Conditions for an energy difference from 2-RDM bounds: 8 electrons in 7 orbitals of aminocarbene with its C–N bond stretched to 2.60 Å

Aminocarbene (CH₃N, SMILES [CH]N), with its C–N bond stretched from 1.30 to 2.60 Å. Bond lengths in Å: C–H3 1.11. We keep 8 electrons in 7 localized RHF/cc-pVDZ orbitals, and freeze the other 8. Filled in the mean field: 1 = σ(C–H3), 2 = sp(C), 3 = σ(C–N), 4 = p(N). Empty: 5 = σ*(C–N), 6 = p(C), 7 = σ*(C–H3).

H = Σ h_pq E_pq + ½ Σ (pq|rs)(E_pq E_rs − δ_qr E_ps), where E_pq = a_p†a_q + b_p†b_q, and a and b annihilate up and down electrons. Our bounds are for this finite model, defined by these rounded integrals, with h_pq = h_qp, (pq|rs) = (qp|rs) = (rs|pq) and all others zero. Repulsion integrals under 8 were replaced by their mean field. All energies are in millihartree.
h11 = −3240, h22 = −3052, h33 = −3254, h44 = −2672, h55 = −2999, h66 = −2910, h77 = −2326, h12 = −190, h13 = −15, h15 = −29, h17 = −321, h23 = −80, h25 = −95, h27 = −38, h35 = 46, h37 = −22, h46 = −6, h57 = −44
(11|11) = 724, (11|22) = 425, (11|33) = 256, (11|44) = 181, (11|55) = 411, (11|66) = 499, (11|77) = 638, (22|22) = 659, (22|33) = 280, (22|44) = 197, (22|55) = 459, (22|66) = 560, (22|77) = 437, (33|33) = 571, (33|44) = 524, (33|55) = 422, (33|66) = 282, (33|77) = 248, (44|44) = 626, (44|55) = 348, (44|66) = 204, (44|77) = 177, (55|55) = 489, (55|66) = 451, (55|77) = 395, (66|66) = 601, (66|77) = 476, (77|77) = 622
(12|12) = 13, (15|15) = 28, (16|16) = 39, (17|17) = 154, (23|23) = 15, (25|25) = 64, (26|26) = 94, (27|27) = 36, (34|34) = 80, (35|35) = 124, (45|45) = 14, (46|46) = 10, (56|56) = 23, (57|57) = 20, (67|67) = 26
(11|12) = 20, (11|13) = −8, (11|17) = 12, (11|25) = −11, (11|27) = 55, (11|35) = 94, (11|37) = 11, (11|46) = 30, (22|15) = −11, (22|17) = 111, (22|27) = −51, (22|35) = 104, (22|46) = 34, (22|57) = −23, (33|13) = 10, (33|15) = 13, (33|17) = 34, (33|23) = 15, (33|25) = 33, (33|35) = −139, (33|46) = −30, (33|57) = 10, (44|15) = 9, (44|17) = 16, (44|23) = 9, (44|25) = 25, (44|35) = −142, (44|46) = −52, (44|57) = 9, (55|12) = 16, (55|15) = 9, (55|17) = 91, (55|23) = 9, (55|25) = 24, (55|35) = 11, (66|12) = 24, (66|17) = 117, (66|35) = 98, (66|46) = 37, (77|12) = 8, (77|13) = −8, (77|17) = −12, (77|27) = 40, (77|35) = 88, (77|37) = 10, (77|46) = 28
(12|17) = 20, (12|25) = −8, (12|27) = 15, (13|15) = 14, (13|25) = 11, (13|57) = 9, (15|23) = 11, (15|25) = 23, (15|37) = 8, (15|57) = 20, (16|26) = 35, (16|67) = 28, (17|27) = −17, (17|35) = 30, (17|46) = 9, (23|25) = 30, (24|26) = 9, (25|27) = −13, (25|57) = 15, (26|56) = 9, (26|67) = 24, (34|45) = −24, (35|46) = 27, (36|56) = 10, (37|57) = 8

Let Δ be the energy of the lowest triplet with 8 electrons less that of the lowest singlet with 8, which is a spin gap within these orbitals. The difference of two lower bounds only estimates Δ. A rigorous window takes each lower bound against the other state's upper bound, so its width is the sum of the two gaps. Which conditions narrow it? The variational 2-RDM (two-electron reduced density matrix) lower bound, or bootstrap, is a semidefinite program. Its unknowns are the one- and two-body moments (expectation values), and it minimizes ⟨H⟩ under conditions that the true state meets. The moments that it finds, the minimizer, need not be those of any state. They can be taken real, and averaged over spin rotations and the changes of orbitals' signs that leave H unchanged. For an open shell, averaging over rotations makes the program smaller but the bound weaker. We start with the sum rules ⟨N⟩ = 8, ⟨E_pq N⟩ = 8⟨E_pq⟩ and ⟨S²⟩ = 0 for the singlet, or ⟨N⟩ = 8, ⟨E_pq N⟩ = 8⟨E_pq⟩ and ⟨S²⟩ = 2 for the triplet, and with ⟨O†O⟩ ≥ 0 for every O that removes two electrons (the P condition), adds two (Q) or moves one (G). At each step we try further conditions, going on to larger ones, up to a limit, if none gains much. We shortlist them by their results, and from that list keep for both states the cheapest that narrows the window at least three quarters as much as the best. Where a cost differs between the states we give the larger.

For orbital 1, say, α1 = a1†a1, β1 = b1†b1, α1′ = 1 − α1, n1 = E11, m1 = 2 − n1, q1 = n1 − 1, S1 is its spin, and z1, s1 and d1 project on zero, single and double occupation. Numbers are computed in floating point unless they are called proved. Proved bounds are rounded outwards. Unproved energies and gains can be off by 1 in their last digit, as we round them so that they add up. Working uses the printed numbers, an expectation value given without working uses the unrounded moments, and a 0 may be a small number rounded.

The upper bounds come from trial states. Their main configurations are given as the number of electrons in each orbital, with their weights rounded down.
With 8 electrons, the lowest singlet eigenvector is at −14682.585, with 2222000 88.8%, 2221010 3.1%, 2022020 2.3%, 2211110 1.3%, 2202200 1.2%, 0222002 0.77%.
With 8 electrons, the lowest triplet eigenvector is at −14671.553, with 2221100 89.4%, 2211200 3.7%, 2021120 2.5%, 0221102 0.75%, 1221101 0.73%, 2221001 0.63%.
They put Δ at 11.032.

Step 1. P, Q and G leave gaps of 14.855 and 26.404. So the difference of the two lower bounds has an error of −11.549, and the window on Δ has width 41.259.

We look at the singlet. We show a few of the moments, rounded, in units of 10⁻³. We mostly pick ones that differ a lot from the trial state's, or that a test below depends on.
moment | meaning | trial state | minimizer
m4 | holes in p(N) | 55 | 192
n5 | electrons in σ*(C–N) | 64 | 174
m4n5 | holes in p(N) times electrons in σ*(C–N) | 23 | 182
S3·S5 | spin correlation of σ(C–N) and σ*(C–N) | −11 | −15
S4·S6 | spin correlation of p(N) and p(C) | −40 | −103
E53 | an electron from σ(C–N) to σ*(C–N) | 2 | −48
E52² | a pair from sp(C) to σ*(C–N) | −142 | −251
Against the trial state, the minimizer changes the terms of H that move no electrons by +31.65. Among the others, it saves most on moving an electron from σ(C–N) to σ*(C–N) (−8.46), then a pair from sp(C) to σ*(C–N) (−6.99), then a pair from σ(C–H3) to σ*(C–H3) (−6.66).
With K = n5 + n6 + n7 electrons excited, ⟨K(K − 1)⟩/⟨K⟩ would be 1 for double excitations alone. It is 0.92 in the trial state and 1.50 in the minimizer, whose excitations come in larger bunches.

To find the numbered tests, we scan thousands of simple inequalities at the minimizer, and pick a few that it breaks, favouring short ones with a large estimated gain.

(1) X = α3′ + α4′ + β4′ − α5 takes integer values, so X(X − 1) ≥ 0.
⟨½X(X − 1)⟩ = ⟨α5 + α3′α4′ + α3′β4′ − α3′α5 + α4′β4′ − α4′α5 − β4′α5⟩ = 87 + 5 + 5 − 24 + 4 − 50 − 41 = −14, which is impossible. The trial state gives 7.3. Mixing in 14/21.3 ≈ 66% of the trial state would repair it, so alone it can close at most that much of the gap.

We look at the triplet.
moment | meaning | trial state | minimizer
d7 | σ*(C–H3) doubly occupied | 10 | 21
q5 | excess electrons in σ*(C–N) | 41 | −472
s5 | σ*(C–N) singly occupied | 945 | 411
S1·S6 | spin correlation of σ(C–H3) and p(C) | 0 | 17
E21 | an electron from σ(C–H3) to sp(C) | 8 | 105
Against the trial state, the minimizer changes the terms of H that move no electrons by +43.98. Among the others, it saves most on moving an electron from σ(C–H3) to sp(C) (−25.61), then a pair from σ(C–N) to σ*(C–N) (−15.04), then a pair from sp(C) to σ*(C–N) (−10.87).

(2) W = 3 S6·S7 + 2 S5·S7 vanishes unless σ*(C–H3) has an unpaired electron. If only orbital 6 has one too, W ≥ −9/4, and if only 5 has, W ≥ −3/2. If both have, W is 5/4 in the quartet and −5/4 ± ½√7 in the doublets. So, rounding down, W ≥ −(21/8) s7.
⟨(21/8) s7 + 3 S6·S7 + 2 S5·S7⟩ = (21/8)(7) + 3(−8) + 2(−9) ≈ −23.6, which is impossible. The trial state gives 36. So alone it can close at most 23.6/59.6 ≈ 40% of the gap.

(3) The spin of p(C) can couple to σ(C–H3) only while that holds one electron, and S1·S6 is −¾ in a singlet and ¼ in a triplet. So S1·S6 ≤ ¼ s1.
⟨¼ s1 − S1·S6⟩ = ¼(40) − 17 = −7, which is impossible. The trial state gives 2.7. So alone it can close at most 7/9.7 ≈ 72% of the gap.

Erdahl's T1 condition is ⟨O†O + OO†⟩ ≥ 0 for any sum O of products of three annihilators. The three-body terms cancel. T2 is like T1, but for products of a creator followed by two annihilators. T2′ extends T2 by letting each of its two squares add its own single annihilators, on any of the same orbitals, to O. Braces limit O to some orbitals. Three sets in braces give the orbitals for each of O's three factors. Doublet or quartet limits O to that spin. We can ask that a few orbitals have a positive reduced density matrix, with only the electron numbers and spins that the other orbitals can complete. Its higher moments are new unknowns, shared with any other condition on those orbitals.
A condition's cost is its number of Lagrange multipliers: one for an equation or inequality, and r(r + 1)/2 for each spin block with r rows, which makes 3724 for P, Q and G. Its gain is the rise in the bound when we add it and solve again.
To search for good orbitals for a type of condition, we estimate the gains of many choices for one state, solve with up to three of the most promising, and list the best for that state. Other candidates may just take the orbitals of a numbered test. In all we solve with 18 conditions, and list 10.
condition | cost | singlet's gain | triplet's gain | error | width
(1) alone | 1 | 0.528 | 0.141 | −11.936 | 40.590
(3) alone | 1 | 0.000 | 0.148 | −11.401 | 41.111
(2) alone | 1 | 0.000 | 0.200 | −11.349 | 41.059
(3) for every choice of orbitals | 42 | 0.026 | 0.188 | −11.387 | 41.045
density matrix of {3,4,5} | 105 | 0.594 | 0.160 | −11.983 | 40.505
density matrix of {1,2,7} | 105 | 3.162 | 6.750 | −7.961 | 31.347
density matrix of {5,6,7} | 105 | 0.324 | 6.080 | −5.793 | 34.855
T2′ on {2,7}†{1,7}{1,2,7} | 274 | 0.564 | 2.733 | −9.380 | 37.962
quartet T2 on {1,2,6,7} | 300 | 2.032 | 4.482 | −9.099 | 34.745
T1 on {2,7}{1,2,7}{1,5,6,7} | 328 | 2.359 | 4.380 | −9.528 | 34.520
We keep the density matrix of {1,2,7}, and the gaps become 11.693 and 19.654.

Step 2. The triplet has the larger gap.
moment | meaning | trial state | minimizer
d7 | σ*(C–H3) doubly occupied | 10 | 16
q5 | excess electrons in σ*(C–N) | 41 | −398
s5 | σ*(C–N) singly occupied | 945 | 495
m2n7 | holes in sp(C) times electrons in σ*(C–H3) | 8 | 40
E21 | an electron from σ(C–H3) to sp(C) | 8 | 88

The negative eigenvalues of the whole T1 matrix, over spin orbitals, add up to −466 in those units, with most weight on products of the orbitals 127 (10%), 256 (10%), 167 (7%) and 266 (7%). Those of T2 add up to −1513, led by 7†27 (4%), 7†57 (3%), 7†67 (3%) and 6†45 (3%).

(4) This tests the amplitude for moving an electron from σ*(C–N) to σ*(C–H3) with the T2 operators u = b7†a5a7, v = b7†a2a7 and w = b5†a5a7, writing (u,v) for ⟨u†v + vu†⟩.
(u,u) = ⟨α5α7β7′ + α5′α7′β7⟩ = ⟨β7 + α5α7 − α5β7 − α7β7⟩ = 21 + 5 − 12 − 16 = −2, which is already impossible
(v,v) = ⟨α2α7β7′ + α2′α7′β7⟩ = ⟨α7 − α2′α7 + α2′β7 − α7β7⟩ = 21 − 11 + 10 − 16 = 4
(w,w) = ⟨α5β5′α7 + α5′β5α7′⟩ = ⟨β5 − α5β5 + α5α7 − β5α7⟩ = 301 − 53 + 5 − 12 = 241
(u,v) = ⟨a5†a2α7 − a5†a2β7⟩ = −3 − (−2) = −1
(u,w) = ⟨b7†b5 − b7†b5α5 − b7†b5α7⟩ = 27 − (−1) − 1 = 27
(v,w) = ⟨−a5†b7†b5a2⟩ = 11
For O = 9u + 3v − w, (O,O) = 81(−2) + 9(4) + 241 + 54(−1) − 18(27) − 6(11) = −491, which is impossible. The trial state gives 238.

(5) This tests the amplitude for moving an electron from σ*(C–N) to σ*(C–H3) with the T1 operators u = a1a2a7 and v = a1a2a5.
(u,u) = ⟨α1α2α7 + α1′α2′α7′⟩ = ⟨α7 + α1′α2′ − α1′α7 − α2′α7⟩ = 21 + 8 − 18 − 11 = 0
(v,v) = ⟨α1α2α5 + α1′α2′α5′⟩ = ⟨α5 + α1′α2′ − α1′α5 − α2′α5⟩ = 301 + 8 − 12 − 65 = 232
(u,v) = ⟨a7†a5 − a7†a5α1′ − a7†a5α2′⟩ = 27 − 2 − (−5) = 30
For O = 11u − v, (O,O) = 121(0) + 232 − 22(30) = −428, which is impossible. The trial state gives 87. So alone it can close at most 428/515 ≈ 83% of the gap.

We solve with 17 conditions, and list 9.
condition | cost | singlet's gain | triplet's gain | error | width
(5) alone | 1 | 0.166 | 0.518 | −7.609 | 30.663
(4) with any coefficients | 6 | 0.101 | 0.343 | −7.719 | 30.903
density matrix of {2,5,6} | 105 | 1.227 | 0.715 | −8.473 | 29.405
density matrix of {2,5,7} | 105 | 0.769 | 1.646 | −7.084 | 28.932
density matrix of {5,6,7} | 105 | 0.368 | 4.583 | −3.746 | 26.396
T1 on {1,2,5,7} | 220 | 0.820 | 1.568 | −7.213 | 28.959
quartet T2 on {1,2,5,7} | 300 | 1.247 | 1.382 | −7.826 | 28.718
T1 on {1,2}{1,5,7}{1,6,7} | 345 | 1.140 | 2.500 | −6.601 | 27.707
T2′ on {1,2,5,7}†{6}{2,7} | 387 | 0.810 | 0.714 | −8.057 | 29.823
We keep the density matrix of {5,6,7}, and the gaps become 11.325 and 15.071.

Step 3. The triplet has the larger gap.
moment | meaning | trial state | minimizer
m2 | holes in sp(C) | 66 | 273
n6 | electrons in p(C) | 62 | 321
m1n7 | holes in σ(C–H3) times electrons in σ*(C–H3) | 43 | 67
m2n7 | holes in sp(C) times electrons in σ*(C–H3) | 8 | 35
E21 | an electron from σ(C–H3) to sp(C) | 8 | 80

(6) This tests the amplitude for moving an electron from σ*(C–N) to σ*(C–H3) with the T1 operators u = a1a2b7, v = a1a2b5 and w = a1b1a2.
(u,u) = ⟨α1α2β7 + α1′α2′β7′⟩ = ⟨β7 + α1′α2′ − α1′β7 − α2′β7⟩ = 23 + 5 − 15 − 8 = 5
(v,v) = ⟨α1α2β5 + α1′α2′β5′⟩ = ⟨β5 + α1′α2′ − α1′β5 − α2′β5⟩ = 438 + 5 − 12 − 68 = 363
(w,w) = ⟨α1β1α2 + α1′β1′α2′⟩ = ⟨1 − α1′ − β1′ − α2′ + α1′β1′ + α1′α2′ + β1′α2′⟩ = 1000 − 36 − 36 − 137 + 14 + 5 + 8 = 818
(u,v) = ⟨b7†b5 − b7†b5α1′ − b7†b5α2′⟩ = 41 − 2 − (−10) = 49
(u,w) = ⟨−b7†b1 + b7†b1α1′ + b7†b1α2′⟩ = −(−48) + 3 + (−4) = 47
(v,w) = ⟨−b5†b1 + b5†b1α1′ + b5†b1α2′⟩ = −(−26) + 0 + (−12) = 14
For O = 18u − 2v − w, (O,O) = 324(5) + 4(363) + 818 − 72(49) − 36(47) + 4(14) = −1274, which is impossible. The trial state gives 471.

We solve with 24 conditions, and list 11.
condition | cost | singlet's gain | triplet's gain | error | width
T1 on {1}{2}{1,5,7} | 18 | 0.148 | 0.770 | −3.124 | 25.478
T1 on {4,5,6} | 37 | 0.034 | 0.049 | −3.731 | 26.313
T1 on {1,2}{1,5}{2,7} | 88 | 0.310 | 1.413 | −2.643 | 24.673
T2′ on {1,5,7}†{6}{7} | 111 | 0.000 | 0.052 | −3.694 | 26.344
T1 on {1,2,5,7} | 220 | 0.513 | 1.802 | −2.457 | 24.081
quartet T2 on {1,2,5,7} | 300 | 0.959 | 1.239 | −3.466 | 24.198
T1 on {2,6}{1,2,5}{1,2,7} | 345 | 1.129 | 1.791 | −3.084 | 23.476
T2 on {2,5,7}†{2,7}{1,2,5} | 681 | 0.500 | 1.342 | −2.904 | 24.554
T1 on {1,5,6}{1,6,7}{2,4,6} | 861 | 1.291 | 2.279 | −2.758 | 22.826
T1 on {1,2,5,6,7} | 875 | 2.190 | 2.629 | −3.307 | 21.577
density matrix of {1,2,5,7} | 902 | 2.381 | 6.808 | +0.681 | 17.207
We keep the density matrix of {1,2,5,7}, and the gaps become 8.944 and 8.263.

Step 4. The singlet has the larger gap. The unit is now 10⁻⁴.
moment | meaning | trial state | minimizer
d6 | p(C) doubly occupied | 266 | 293
m4 | holes in p(N) | 555 | 1666
m2m4 | holes in sp(C) times holes in p(N) | 73 | 1072
S4·S6 | spin correlation of p(N) and p(C) | −397 | −989
E53 | an electron from σ(C–N) to σ*(C–N) | 21 | −422
⟨K(K − 1)⟩/⟨K⟩ is 1.42, against 0.92 in the trial state.

(7) The spin of p(N) can couple to p(C) only while that holds one electron. So S4·S6 ≥ −¾ s6.
⟨¾ s6 + S4·S6⟩ = ¾(1150) + (−989) = −126.5, which is impossible. The trial state gives 1.3.

(8) An orbital that is empty or doubly occupied acts as a spin ½ (Anderson's pseudospin), which adding a pair flips. W = ¼[(n2 − 1)(n4 − 1) + (E24² + E42²)] is a product of the pseudospins of sp(C) and p(N). It is ¼ or −¾ if neither is singly occupied, and otherwise 0. So W ≤ ¼(1 − s4).
⟨¼(1 − s4) − W⟩ = ⟨¼ m2 + ½ z4 − ¼ m2m4 − ½ E42²⟩ = ¼(1076) + ½(42) − ¼(1072) − ½(127) = −41.5, which is impossible. The trial state gives 112.

We solve with 32 conditions, and list 11. From a long list like this one we also drop some at random, but never the best of all for that state.
condition | cost | singlet's gain | triplet's gain | error | width
(7) alone | 1 | 0.349 | 0.000 | +0.332 | 16.858
density matrix of {2,4} | 15 | 0.066 | 0.000 | +0.615 | 17.141
(8) for every choice of orbitals | 42 | 0.064 | 0.000 | +0.617 | 17.143
(7) for every choice of orbitals | 42 | 0.349 | 0.000 | +0.332 | 16.858
T2 on {1,2,3,5}†{1,2}{4,6} | 664 | 0.763 | 0.139 | +0.057 | 16.305
T1 on {1,2,3,5,6} | 875 | 1.545 | 0.122 | −0.742 | 15.540
density matrix of {2,4,5,6} | 902 | 2.750 | 3.707 | +1.638 | 10.750
density matrices of {1,2,4,6} and {2,4,5,6} | 1804 | 3.563 | 4.226 | +1.344 | 9.418
T1 on {1,2,5}{1,5,6}{2,3,4,6,7} | 2083 | 2.923 | 1.224 | −1.018 | 13.060
T1 on {1,2,3,5,6,7} | 2695 | 3.137 | 1.020 | −1.436 | 13.050
quartet T2 on {1,2,4,5,6,7} | 4095 | 3.623 | 0.390 | −2.552 | 13.194
We keep the density matrix of {2,4,5,6}, and the gaps become 6.194 and 4.556. The window is narrower, but the two errors cancel less well than before.

Step 5. The singlet has the larger gap.
moment | meaning | trial state | minimizer
m4 | holes in p(N) | 555 | 1004
m1m4 | holes in σ(C–H3) times holes in p(N) | 26 | 226
m1n6 | holes in σ(C–H3) times electrons in p(C) | 71 | 353
S4·S6 | spin correlation of p(N) and p(C) | −397 | −683
E53 | an electron from σ(C–N) to σ*(C–N) | 21 | −204
⟨K(K − 1)⟩/⟨K⟩ is 1.24, against 0.92 in the trial state.

(9) This tests the amplitude for moving an electron from σ(C–H3) to sp(C) with the T1 operators u = a1b6a7, v = a2b6a7 and w = a1b2a6.
(u,u) = ⟨α1β6α7 + α1′β6′α7′⟩ = ⟨α1′ − α1′β6 − α1′α7 + β6α7⟩ = 158 − 86 − 129 + 51 = −6, which is already impossible
(v,v) = ⟨α2β6α7 + α2′β6′α7′⟩ = ⟨α2′ − α2′β6 − α2′α7 + β6α7⟩ = 446 − 313 − 45 + 51 = 139
(w,w) = ⟨α1β2α6 + α1′β2′α6′⟩ = ⟨α6 + α1′β2′ − α1′α6 − β2′α6⟩ = 741 + 38 − 90 − 313 = 376
(u,v) = ⟨−a2†a1 + a2†a1β6 + a2†a1α7⟩ = −28 + (−44) + 35 = −37
(u,w) = ⟨a7†b6†b2a6⟩ = −71
(v,w) = 0
For O = 7u + 2v + w, (O,O) = 49(−6) + 4(139) + 376 + 28(−37) + 14(−71) + 4(0) = −1392, which is impossible. The trial state gives 1023.

(10) X = m4 + n7 − m1 takes integer values, so X² ≥ X.
⟨X⟩ = ⟨m4 + n7 − m1⟩ = 1004 + 299 − 316 = 987
⟨X²⟩ = ⟨m1 + m4 + n7 + 2 z1 + 2 z4 + 2 d7 − 2 m1m4 − 2 m1n7 + 2 m4n7⟩ = 316 + 1004 + 299 + 2(127) + 2(25) + 2(130) − 2(226) − 2(497) + 2(81) = 899
⟨½X(X − 1)⟩ = ½(899) − ½(987) = −44, which is impossible. The trial state gives 56.

We solve with 11 conditions, and list 8.
condition | cost | singlet's gain | triplet's gain | error | width
T1 on {6}{1,2}{2,7} | 34 | 0.268 | 0.374 | +1.744 | 10.108
(10) for every choice of orbitals | 105 | 0.058 | 0.000 | +1.580 | 10.692
T1 on {1,2,6,7} | 220 | 0.409 | 0.441 | +1.670 | 9.900
density matrix of {1,2,6,7} | 902 | 1.978 | 1.575 | +1.235 | 7.197
quartet T2 on {1,2,4,6,7} | 1275 | 1.114 | 0.038 | +0.562 | 9.598
T1 on {1,2,5}{2,5,6,7}{1,3,5,6,7} | 1901 | 1.601 | 0.824 | +0.861 | 8.325
T1 on {2,5,6,7}{2,3,5,6,7}{1,2,4,5,6,7} | 4035 | 1.951 | 1.030 | +0.717 | 7.769
T2′ on {1,2,5,6,7}†{1,4,6}{2,6,7} | 5573 | 1.326 | 0.446 | +0.758 | 8.978
We keep the density matrix of {1,2,6,7}, and the gaps become 4.216 and 2.981.

Step 6. The singlet has the larger gap.
moment | meaning | trial state | minimizer
d7 | σ*(C–H3) doubly occupied | 102 | 119
m4 | holes in p(N) | 555 | 809
m3n7 | holes in σ(C–N) times electrons in σ*(C–H3) | 24 | 117
S4·S6 | spin correlation of p(N) and p(C) | −397 | −558
E53 | an electron from σ(C–N) to σ*(C–N) | 21 | −76
⟨K(K − 1)⟩/⟨K⟩ is 1.14, against 0.92 in the trial state.

(11) This tests the amplitude for moving two electrons from σ(C–H3) and σ*(C–N) to σ(C–N) and σ*(C–H3) with the T2 operators u = b7†a1a7, v = b1†a1a7 and w = b5†a3a7.
(u,u) = ⟨α1α7β7′ + α1′α7′β7⟩ = ⟨α7 − α1′α7 + α1′β7 − α7β7⟩ = 140 − 118 + 110 − 119 = 13
(v,v) = ⟨α1β1′α7 + α1′β1α7′⟩ = ⟨α1′ − α1′β1′ − α1′α7 + β1′α7⟩ = 147 − 116 − 118 + 110 = 23
(w,w) = ⟨α3β5′α7 + α3′β5α7′⟩ = ⟨α7 + α3′β5 − α3′α7 − β5α7⟩ = 140 + 151 − 25 − 31 = 235
(u,v) = ⟨b7†b1α1′ − b7†b1α7⟩ = 10 − 19 = −9
(u,w) = ⟨−a3†b7†b5a1⟩ = 57
(v,w) = ⟨−a1†b5†b1a3⟩ = 8
For O = 5u + 2v − w, (O,O) = 25(13) + 4(23) + 235 + 20(−9) − 10(57) − 4(8) = −130, which is impossible. The trial state gives 175.

(12) This tests the amplitude for moving two electrons from σ(C–H3) and σ*(C–N) to σ(C–N) and σ*(C–H3) with the T1 operators u = a3a5b7, v = a1a5b5 and w = a2a5b7.
(u,u) = ⟨α3α5β7 + α3′α5′β7′⟩ = ⟨α3′ − α3′α5 − α3′β7 + α5β7⟩ = 243 − 239 − 33 + 31 = 2
(v,v) = ⟨α1α5β5 + α1′α5′β5′⟩ = ⟨α1′ − α1′α5 − α1′β5 + α5β5⟩ = 147 − 43 − 37 + 276 = 343
(w,w) = ⟨α2α5β7 + α2′α5′β7′⟩ = ⟨α2′ − α2′α5 − α2′β7 + α5β7⟩ = 415 − 170 − 32 + 31 = 244
(u,v) = ⟨a3†b7†b5a1⟩ = −57
(u,w) = ⟨−a3†a2 + a3†a2α5 + a3†a2β7⟩ = −104 + 75 + (−1) = −30
(v,w) = ⟨a2†b7†b5a1⟩ = −4
For O = 7u + v + w, (O,O) = 49(2) + 343 + 244 + 14(−57) + 14(−30) + 2(−4) = −541, which is impossible. The trial state gives 331.

We solve with 13 conditions, and list 7.
condition | cost | singlet's gain | triplet's gain | error | width
(12) with any coefficients | 6 | 0.086 | 0.000 | +1.149 | 7.111
T2 on {1,5,7}†{7}{1,3} | 99 | 0.104 | 0.000 | +1.131 | 7.093
density matrix of {1,3,5,7} | 902 | 0.847 | 0.702 | +1.090 | 5.648
T2 on {1,2,7}†{1,2,7}{3,5,7} | 1626 | 0.332 | 0.149 | +1.052 | 6.716
T1 on {1,2,3,5,6,7} | 2695 | 0.681 | 0.280 | +0.834 | 6.236
T2′ on {1,2,3,4,5}†{1,2,3}{3,4,5} | 5380 | 0.258 | 0.386 | +1.363 | 6.553
all of T1 | 6958 | 1.120 | 0.620 | +0.735 | 5.457
We keep the density matrix of {1,3,5,7}, and the gaps become 3.369 and 2.279.

For comparison, P, Q and G would leave 6.901 and 14.545 with all of T1 at a cost of 6958, or 0.346 and 3.699 with all of T2′ at a cost of 74781.

For the member of the multiplet with Sz = S, which S₊ annihilates, instead of the average over rotations, P, Q and G alone would cost 10675 and leave an energy gap of 6.147 for the triplet.

For the conditions that we kept, the Lagrange multipliers write H as a constant plus terms with nonnegative expectation values (a sum-of-squares certificate, too long to print). Rounding them and the trial states, checking in exact arithmetic and rounding the result outwards proves −14685.955 ≤ E(singlet) ≤ −14682.585 and −14673.832 ≤ E(triplet) ≤ −14671.552.
So 8.753 ≤ Δ ≤ 14.403.